Bounds on the torsion barrier of H₂GaOH

H₂GaOH has a symmetric H₂Ga–O unit in the yz plane, with z pointing from Ga to O, and H′ turned about z by τ from the +y side. The geometries, and the symmetries whose lowest states are wanted, are (each labelled in its own group):
τ | Ga–H | Ga–O | O–H′ | ∠HGaO | ∠GaOH′ | state | configuration
0° | 1.57 Å | 1.79 Å | 0.97 Å | 116° | 114° | ¹A′ in Cs | 14a′² 15a′² 5a″² 16a′²
90° | 1.57 Å | 1.80 Å | 0.96 Å | 117° | 123° | ¹A′ in Cs | 14a′² 5a″² 15a′² 6a″²

At each geometry Ĥ is the Coulomb Hamiltonian of 8 electrons (34 more are frozen) in 9 orbitals: the highest occupied orbitals of restricted Hartree–Fock in cc-pVDZ, and the virtual combinations that complete the STO-3G space by largest overlap. Its rounded integrals define a finite-basis problem, not the continuum one. Bound the energy differences, in mEh, from k Lanczos steps on each Hartree–Fock (HF) determinant. Bounds are rounded outwards. Widths are taken from the printed bounds; other table entries, intermediate steps and diagnostics use unrounded values.

As exceptions, Ritz differences, bounds on differences and percentages based on them come from bounds that are already rounded. The percentage after “at least” is rounded down.

Count each spectrum from its own HF energy (−1999.837 Eh at 0°), so that the first Lanczos element is a₁ = 0. Later diagonal elements are a_k, and off-diagonal ones b_k. β is the second level rounded down, proved by an untimed Cholesky factorization of the whole matrix with its lowest state lifted. Percentages are the largest uncertified weights of excitations.
τ | HF energy | states | second level | β | largest part of b₁² | b₁ | a₂ | b₂
0° | 0 | 2744 | 81% 5a″ → 6a″ | 291 | 7.5% 16a′² → 17a′² | 212.87 | 1307.50 | 512.74
90° | 6.75693 | 2688 | 90% 15a′ → 16a′ | 279 | 8.2% 14a′ 6a″ → 17a′ 7a″ | 205.00 | 1313.79 | 499.33

The lowest Ritz value U is an upper bound, and Temple's U − σ²/(β − U) a lower one. Lehmann's, the best from the same moments, is the lowest level after adding the diagonal element that makes β an eigenvalue. Take k = 2. At 0°, U = 1307.50/2 − √(1307.50²/4 + 212.87²) ≈ −33.78, with the residual σ = 512.74×33.78/√(212.87² + 33.78²) = 80.36, so Temple gives −33.78 − 80.36²/324.78 ≈ −53.7. Lehmann's extra element is 291 + 512.74²/(1307.50 − 291 + 212.87²/291) = 515.3, which gives −50.8. At 90°, U = 1313.79/2 − √(1313.79²/4 + 205.00²) ≈ −31.24, with the residual σ = 499.33×31.24/√(205.00² + 31.24²) = 75.22, so Temple gives −31.24 − 75.22²/310.24 ≈ −49.5. Lehmann's extra element is 279 + 499.33²/(1313.79 − 279 + 205.00²/279) = 489.3, which gives −47.0.

To enclose the difference between 90° and 0° (uncertified, 10.07), start from that of the HF energies, add a bound on the first one's correlation energy, and subtract the opposite bound on the second's. The correlation energies shown use Lehmann's bound:
k | ms | correlation, 0° | correlation, 90° | Ritz difference (no bound) | Temple | Lehmann | width/difference
1 | 9 | [−155.8, 0] | [−150.7, 0] | 6.8 | [−144.0, 162.6] | [−144.0, 162.6] | 30
2 | 18 | [−50.8, −33.7] | [−47.0, −31.2] | 9.3 | [−9.1, 29.3] | [−6.6, 26.4] | 3.3
3 | 27 | [−40.6, −36.8] | [−37.3, −33.9] | 9.66 | [5.0, 14.9] | [6.2, 13.5] | 0.72
4 | 36 | [−38.9, −37.5] | [−35.7, −34.4] | 9.86 | [7.8, 12.4] | [8.5, 11.3] | 0.28
6 | 54 | [−38.35, −38.09] | [−35.04, −34.84] | 10.01 | [9.50, 10.75] | [9.80, 10.27] | 0.047
8 | 73 | [−38.272, −38.225] | [−34.961, −34.924] | 10.06 | [9.968, 10.190] | [10.020, 10.105] | 0.0084
10 | 91 | [−38.257, −38.248] | [−34.946, −34.938] | 10.07 | [10.046, 10.095] | [10.058, 10.076] | 0.0018

Against the uncertified −38.26 and −34.94, the printed upper bounds at k = 4 are off by 0.76 and 0.54, which cancel to 0.22 in their difference. In the enclosure they add, along with Lehmann's 0.64 and 0.76, to 2.7 before its own rounding. The first row to prove that 90° lies above 0° is k = 3. Correlation within this space raises the difference by at least 48%.

τ | largest weights (uncertified) | correlation, k = 10 | above 0° | kJ/mol | CCSD(T), kJ/mol
0° | 96% RHF | [−38.257, −38.248] | 0 | 0 | 0
90° | 97% RHF | [−34.946, −34.938] | [10.058, 10.076] | [26.40, 26.46] | 21.5

No other symmetry of the same spin in this space falls below these bounds. So in this model any path from 0° through the 90° geometry climbs at least 26.40 kJ/mol; other paths are not bounded. The last column, uncertified, correlates the valence electrons, but with a Ga 3d pair in place of O 2s, in all of cc-pVDZ. It puts 90° 19% below the middle of its interval.